Effective mass along ∇x from the ground state's density, in a hexagonal lattice with plane group p3m1

In the infinite continuum, H = −∇² + (∇²√ρ)/√ρ has ground state √ρ, where

ρ = 1 + 0.1 C₁ + 0.08 C₂
C₁ = cos x + cos y + cos(x − y)
C₂ = sin(3x − 2y) − sin(3x − y) + sin(2x − 3y) − sin(2x + y) − sin(x − 3y) + sin(x + 2y)

The coordinates are the phases of the reciprocal basis vectors, in which ∇² = ∂x² + ∂x∂y + ∂y². For small k along ∇x the lowest band is φ|k|². Bound φ = m/m*, which is also a mean-field condensate's superfluid fraction at this density.

Bounds are rounded outwards (lower ones down, upper ones up). Percentages come from the printed numbers.

For periodic u, the state √ρ exp(iκ(x + u)) has energy κ²J, where J = ⟨ρ|∇(x + u)|²⟩ is a mean over the cell. The best u is exact to order κ², so φ = min J. Subdividing the cell proves 0.43 ≤ ρ ≤ 1.39, so φ ≥ 0.43. By Cauchy–Schwarz, any conserved current also gives a lower bound. A uniform one gives φ ≥ 1/⟨1/ρ⟩ ≥ 0.96. At fixed x, ρ averages to 1 + 0.1 cos x, so the best u(x) gives the harmonic mean of that, φ ≤ 0.995.

Any u has a residual r = ∇·ρ∇(x + u), and correcting it would lower J by exactly ⟨r (−∇·ρ∇)⁻¹ r⟩. Replacing ρ there by its extremes puts the minimum between J − R/0.43 and J − R/1.39, where R = ⟨r (−∇²)⁻¹ r⟩. These 33 waves are needed, with −∇²f = tf:

wave | t | mean square
f₁ = sin x | 1 | 1/2
f₂ = sin y + sin(x − y) | 1 | 1
f₃ = cos(3x − y) + cos(2x + y) | 7 | 1
f₄ = cos(3x − 2y) + cos(x + 2y) | 7 | 1
f₅ = cos(2x − 3y) + cos(x − 3y) | 7 | 1
f₆ = cos(2x − y) + cos(x + y) | 3 | 1
f₇ = sin(2x − y) + sin(x + y) | 3 | 1
f₈ = cos(x − 2y) | 3 | 1/2
f₉ = cos 2x | 4 | 1/2
f₁₀ = sin 2x | 4 | 1/2
f₁₁ = cos 2y + cos(2x − 2y) | 4 | 1
f₁₂ = sin 2y + sin(2x − 2y) | 4 | 1
f₁₃ = sin(3x − y) + sin(2x + y) | 7 | 1
f₁₄ = sin(3x − 2y) + sin(x + 2y) | 7 | 1
f₁₅ = sin(2x − 3y) − sin(x − 3y) | 7 | 1
f₁₆ = cos 3x | 9 | 1/2
f₁₇ = cos 3y + cos(3x − 3y) | 9 | 1
f₁₈ = cos(4x − 2y) + cos(2x + 2y) | 12 | 1
f₁₉ = sin(4x − 2y) + sin(2x + 2y) | 12 | 1
f₂₀ = cos(2x − 4y) | 12 | 1/2
f₂₁ = cos(4x − y) + cos(3x + y) | 13 | 1
f₂₂ = cos(4x − 3y) + cos(x + 3y) | 13 | 1
f₂₃ = cos(3x − 4y) + cos(x − 4y) | 13 | 1
f₂₄ = sin 4x | 16 | 1/2
f₂₅ = sin 4y + sin(4x − 4y) | 16 | 1
f₂₆ = sin(5x − y) + sin(4x + y) | 21 | 1
f₂₇ = sin(5x − 4y) + sin(x + 4y) | 21 | 1
f₂₈ = sin(4x − 5y) − sin(x − 5y) | 21 | 1
f₂₉ = sin 5x | 25 | 1/2
f₃₀ = sin 5y + sin(5x − 5y) | 25 | 1
f₃₁ = sin(6x − 3y) + sin(3x + 3y) | 27 | 1
f₃₂ = sin(6x − 2y) + sin(4x + 2y) | 28 | 1
f₃₃ = sin(6x − 4y) + sin(2x + 4y) | 28 | 1

∇x·∇C₁ = −f₁ − 0.5 f₂ and ∇x·∇C₂ = −2.5 f₃ + 2 f₄ + 0.5 f₅. So u = 0 has r = −0.1 f₁ − 0.05 f₂ − 0.2 f₃ + 0.16 f₄ + 0.04 f₅ and R = 0.1²×(1/2)/1 + 0.05²×1/1 + 0.2²×1/7 + 0.16²×1/7 + 0.04²×1/7 ≈ 0.01710, giving 0.960 ≤ φ ≤ 0.988, which gains nothing from below. Next vary u in f₁, f₂, f₃ and f₄.

−∇·(C₁∇f₁) = (1/4) f₂ + (3/4) f₇ + f₁₀
−∇·(C₂∇f₁) = (1/4) f₅ + (3/4) f₆ − (1/2) f₁₁ − (3/4) f₁₇ − (3/2) f₁₈ + (7/4) f₂₁
−∇·(C₁∇f₂) = (1/2) f₁ − (1/4) f₂ + (3/4) f₇ + f₁₂
−∇·(C₂∇f₂) = −(1/4) f₃ − (1/4) f₄ − (3/4) f₆ − (3/2) f₈ + f₉ + (1/2) f₁₁ + (3/2) f₁₆ + (3/4) f₁₇ + (3/2) f₁₈ + 3 f₂₀ − (7/4) f₂₂ − (7/4) f₂₃
−∇·(C₁∇f₃) = (13/4) f₄ + (9/4) f₆ + 5 f₉ + (15/2) f₁₆ + (9/2) f₁₈ + (19/4) f₂₁
−∇·(C₂∇f₃) = −(1/4) f₂ − (7/4) f₁₄ − (7/4) f₁₅ + 3 f₁₉ − 4 f₂₅ + (21/4) f₂₆ + (21/4) f₂₇ − (25/2) f₂₉ + (27/4) f₃₁ − 7 f₃₂
−∇·(C₁∇f₄) = (13/4) f₃ + (9/4) f₆ + (5/2) f₁₁ + (15/4) f₁₇ + (9/2) f₁₈ + (19/4) f₂₂
−∇·(C₂∇f₄) = −(1/4) f₂ − (3/4) f₇ + (7/4) f₁₃ − (7/4) f₁₅ + 8 f₂₄ − (21/4) f₂₆ − (21/4) f₂₈ + (25/4) f₃₀ − (27/4) f₃₁ + 7 f₃₃

With coefficients c₁, c₂, c₃ and c₄, J = 1 + 0.1 c₁ + 0.1 c₂ + 0.4 c₃ − 0.32 c₄ + 0.5 c₁² + 0.05 c₁c₂ + 0.975 c₂² − 0.04 c₂c₃ − 0.04 c₂c₄ + 7 c₃² + 0.65 c₃c₄ + 7 c₄². Near its minimum, u = −0.098 f₁ − 0.049 f₂ − 0.03 f₃ + 0.024 f₄ has J ≈ 0.98286 and
r = 0.00045 f₁ + 0.000105 f₂ + 0.00122 f₃ + 0.00077 f₄ + 0.04196 f₅ + 0.00429 f₆ + 0.012465 f₇ − 0.00588 f₈ + 0.01892 f₉ + 0.0098 f₁₀ − 0.00796 f₁₁ + 0.0049 f₁₂ − 0.00336 f₁₃ − 0.0042 f₁₄ − 0.00084 f₁₅ + 0.02838 f₁₆ − 0.01194 f₁₇ − 0.00318 f₁₈ + 0.0072 f₁₉ + 0.01176 f₂₀ + 0.02797 f₂₁ − 0.01826 f₂₂ − 0.00686 f₂₃ − 0.01536 f₂₄ − 0.0096 f₂₅ + 0.02268 f₂₆ + 0.0126 f₂₇ + 0.01008 f₂₈ − 0.03 f₂₉ − 0.012 f₃₀ + 0.02916 f₃₁ − 0.0168 f₃₂ − 0.01344 f₃₃.
Then R ≈ 0.000681 (its largest parts being 37% from f₅, 8.8% from f₂₁ and 7.6% from f₇), so 0.9812 ≤ φ ≤ 0.9824. The best u has the symmetry of ∇x·∇ρ, and all such waves up to a cutoff give:

symmetrized waves in u | J ≤ | φ ≥ | φ ≤ | width/(1 − φ) | time
17 with t ≤ 7 | 0.98247 | 0.98176 | 0.98225 | 2.7% | 1 ms
40 with t ≤ 19 | 0.98229 | 0.98196 | 0.98219 | 1.3% | 4 ms
90 with t ≤ 48 | 0.9821228 | 0.9821154 | 0.9821205 | 0.029% | 2 ms
202 with t ≤ 108 | 0.98211894 | 0.98211890 | 0.98211893 | 0.00017% | 8 ms

So 1.01820662 ≤ m*/m ≤ 1.01820666. Second order in ρ − 1 gives 1 − 0.01710, which is provably too high, by about 4.4% of 1 − φ.

Changing the modulation gives:

ρ | second order | certified φ
1 + 0.05 C₁ + 0.04 C₂ | 0.9957 | [0.9956, 0.9957]
1 + 0.08 C₂ | 0.9904 | [0.9902, 0.9903]
1 + 0.1 C₁ | 0.9925 | [0.9926, 0.9927]